Ground state of a quantum tree with three Dirichlet ends

The wires are AC, IJ, DO, LO of length 2; CE, DF, EG, IL, LN of length 3; AB, CD, EH, HI, HK, LM, AO of length 6. On each, the Hamiltonian is −d²/dx². At an end marked O, ψ = 0. At the vertices A to N, ψ is continuous and its outgoing slopes add up to zero. Bound the lowest level λ₁.

Bounds are rounded outwards (lower ones down, upper ones up), and the tabulated energies are rounded up. Gaps come from the printed bounds.

The total length is 65, and cutting AB, DF, EG, HK, IJ, LM or LN would isolate a part from O, so rearrangement onto an interval with one free end gives λ₁ ≥ π²/16900 ≥ 0.000584.

The torsion function w solves −w″ = 1. Its vertex values, named after the vertices, obey Σ(own − neighbour's)/ℓ = Σℓ/2, summed over a vertex's wires, of lengths ℓ:

5A − B − 3C = 42
−A + B = 18
−3A + 6C − D − 2E = 33
−C + 6D − 2F = 33
−2C + 5E − 2G − H = 36
−2D + 2F = 9
−2E + 2G = 9
−E + 3H − I − K = 54
−H + 6I − 3J − 2L = 33
−I + J = 2
−H + K = 18
−2I + 8L − M − 2N = 42
−L + M = 18
−2L + 2N = 9

So (A, B, C, D, E, F, G, H, I, J, K, L, M, N) = (1095, 1311, 1220, 431, 1604, 485, 1658, 1832, 1196, 1220, 2048, 644, 860, 698)/12.

wire | ℓ | w, with x from the first end | maximum | ∫w | ∫w²
AB | 6 | 365/4 + 6x − x²/2 | 437/4 at B | 1239/2 | 64136.2
AC | 2 | 365/4 + 149x/24 − x²/2 | 305/3 at C | 2323/12 | 18755.4
CD | 6 | 305/3 − 191x/24 − x²/2 | 305/3 at C | 1723/4 | 33096.6
CE | 3 | 305/3 + 73x/6 − x²/2 | 401/3 at E | 1421/4 | 42323.9
DF | 3 | 431/12 + 3x − x²/2 | 485/12 at F | 467/4 | 4548.9
EG | 3 | 401/3 + 3x − x²/2 | 829/6 at G | 410 | 56038.7
EH | 6 | 401/3 + 37x/6 − x²/2 | 458/3 at H | 877 | 128379.5
HI | 6 | 458/3 − 35x/6 − x²/2 | 458/3 at H | 775 | 101519.5
HK | 6 | 458/3 + 6x − x²/2 | 512/3 at K | 988 | 162863.5
IJ | 2 | 299/3 + 2x − x²/2 | 305/3 at J | 202 | 20402.7
IL | 3 | 299/3 − 83x/6 − x²/2 | 299/3 at I | 929/4 | 18509.4
LM | 6 | 161/3 + 6x − x²/2 | 215/3 at M | 394 | 26045.5
LN | 3 | 161/3 + 3x − x²/2 | 349/6 at N | 170 | 9638.7
AO | 6 | 365/4 − 293x/24 − x²/2 | 365/4 at A | 1167/4 | 18360.4
DO | 2 | 431/12 − 407x/24 − x²/2 | 431/12 at D | 439/12 | 884.2
LO | 2 | 161/3 − 155x/6 − x²/2 | 161/3 at L | 163/3 | 1956.1

For a positive function, the least value of −w″/w is a lower bound (Barta), so λ₁ ≥ 1/max w ≥ 0.005859. As a trial state, w gives λ₁ ≤ ∫w/∫w² ≈ 6147/707459, at most 0.008689.

Grounding one more vertex (ψ = 0 there) gives a lowest level of at most λ₂. The new torsion function peaks at 133.5 for A, 154.6 for B, 459/4 for C, 161.0 for D, 1431/17 for E, 166.7 for F, 115.0 for G, 74.02 for H, 1947/19 for I, 1369/11 for J, 92.38 for K, 3057/22 for L, 160.8 for M and 157.6 for N. With H grounded it has A = 2913/52, B = 3849/52, C = 711/13, D = 1257/52, E = 669/13, F = 1491/52, G = 1455/26, I = 333/11, J = 355/11, K = 18, L = 285/11, M = 483/11, N = 669/22 and peaks at B, so Barta gives λ₂ ≥ 0.0135.

With more digits, the energy of w is 6146.750/707459.1 ≈ 0.0086885, and its variance is 65/707459.1 − 0.0086885² ≈ 1.639×10⁻⁵. Temple's bound is 0.0086885 − 1.639×10⁻⁵/(0.0135 − 0.0086885), so λ₁ ≥ 0.005282, no better than Barta's 0.005859. Each further step solves −v″ = w and replaces w by v. The table gives its energy and variance, and Temple's bound both with λ₂ ≥ 0.0135 and with λ₂ ≥ 0.0227, which an exact count of levels proves.

step | upper | variance | lower, with 0.0135 | with 0.0227 | smaller gap/upper | time so far
1 | 0.0086885 | 1.639×10⁻⁵ | 0.005282 | 0.007518 | 13% | <1 ms
2 | 0.008365 | 4.9×10⁻⁷ | 0.008269 | 0.008330 | 0.42% | 3 ms
3 | 0.0083460 | 3.2×10⁻⁸ | 0.0083397 | 0.0083437 | 0.028% | 5 ms
4 | 0.008344576 | 2.7×10⁻⁹ | 0.00834405 | 0.00834438 | 0.0023% | 8 ms